2 + 6 unequal charges on the sphere S² with the Coulomb repulsion 1/r

8 classical particles lie on the unit sphere in ℝ³: 2 of kind A with charge q = 1 and 6 of kind B with charge q = 10. A pair at chord distance r has the energy qq′ times 1/r. Enclose the lowest total energy E₀.

Bounds are rounded outwards (lower ones down, upper ones up). Unless stated otherwise, gaps come from the printed bounds.

With t = x·y = 1 − r²/2, two unit charges have f(t) = 1/(2 − 2t)^(1/2). The zonal polynomials of S² are P₁ = t, P₂ = (3t² − 1)/2, P₃ = (5t³ − 3t)/2, P₄ = (35t⁴ − 30t² + 3)/8, … By the addition theorem, Σ_ij z_i z_j P_k(t_ij) ≥ 0 for any weights z.

First take z = q. Then any h = Σ c_k P_k ≤ f with c₁, c₂, … ≥ 0 gives E₀ ≥ [3844c₀ − 602h(1)]/2, as Σq = 62 and Σq² = 602. That is the Delsarte–Yudin problem for M = 1922/301 ≈ 6.385 equal particles. If their low multipoles vanished, a particle's partners would have Σ t^j = M⟨t^j⟩ − 1, with the uniform average ⟨t^j⟩, that is −1, 1.1285, −1, 0.2771, … The best h of degree m touches f at the nodes t of their Gauss or Radau rule, with weights w, and proves 301 Σ w f. The table uses the unrounded t and w.
m | t (w) | f(t) | lower bound
1 | −0.186 (5.39) | 0.6494 | 1052.6
2 | −1 (1.12), 0.029 (4.26) | 0.5000, 0.7177 | 1089.68
3 | −0.898 (1.38), 0.060 (4.01) | 0.5132, 0.7293 | 1092.41

A single h touches f at the same t for all pairs, whatever their charges. Instead give pairs of the kinds a and b their own h_ab = c_ab + Σ G_k[a, b] P_k ≤ f. If the matrices G_k are positive semidefinite, each multipole term T_k = ½ Σ_ij q_i q_j G_k[a_i, a_j] P_k(t_ij) is nonnegative, and E is a constant plus Σ_pairs qq′(f − h_ab) + Σ T_k. A certificate of degree 3, checked in interval arithmetic, is
h_AA = 0.74053 + 0.6964 P₁ + 0.5233 P₂ + 0.4817 P₃
h_AB = 0.82178 + 0.5254 P₁ + 0.2749 P₂ + 0.1149 P₃
h_BB = 0.77933 + 0.3964 P₁ + 0.1445 P₂ + 0.0275 P₃
The G_k pass an exact positivity test, with determinants 7.8×10⁻⁶, 4.7×10⁻⁵, 4.5×10⁻⁵. The constant is qq′c_ab for each pair, less ½q² Σ_k G_k[a, a] for each particle:
E₀ ≥ 1 × 0.74053 + 120 × 0.82178 + 1500 × 0.77933 − 1 × 1.7014 − 300 × 0.5684 = 1096.12773.

Semidefinite programs give the best certificates. The middle columns are the dual optimum's nearest shell with at least 0.05 partners, as t (partners), and are uncertified.
degree | A around A | A around B | B around B | lower bound | seconds
1 | 0.126 (1) | −0.024 (2) | −0.199 (5) | 1053.3 | 0.04
2 | 0.503 (1) | 0.294 (1.5) | 0.003 (3.99) | 1091.31 | 0.07
3 | 0.778 (1) | 0.484 (1.05) | 0.016 (3.9) | 1096.153 | 0.09
4 | 0.778 (1) | 0.484 (1.05) | 0.016 (3.9) | 1096.153 | 0.1
7 | −0.507 (1) | 0.499 (1.1) | 0.014 (3.89) | 1096.258 | 0.2
14 | −0.507 (1) | 0.499 (1.1) | 0.014 (3.89) | 1096.262 | 0.3

The best of 800 numerical descents (point group C2v) has its nearest pairs in these ranges (up to four in a row).
pairs | t (partners) | energy of all such pairs
A around A | 0.42 (1) | 0.927
A around B | 0.54 to 0.51 (1), −0.57 to −0.61 (1) | 95.549
B around B | 0.06 to −0.02 (3.67), −0.17 (0.33), −0.99 to −1 (1) | 1000.242
So 1096.262 ≤ E₀ ≤ 1096.718. Relative to the correlation energy (the 524.3 saved over random positions), the gap is 0.82% with a single h of degree 3, and with matrices 8.3% at degree 1, 1.0% at 2, 0.11% at 3, 0.11% at 4, 0.088% at 7 and 0.087% at 14.

From unrounded values, the last gap comes from f − h on AA pairs (41%), f − h on BB pairs (26%), f − h on AB pairs (14%), T₆ (13%) and other terms, each no larger (6% in all). In the degree-14 certificate, the top eigenvectors of G₁, G₂, …, times the charges, weight a B 7.54, 5.44, 2.53 times as much as an A, against the charge ratio 10.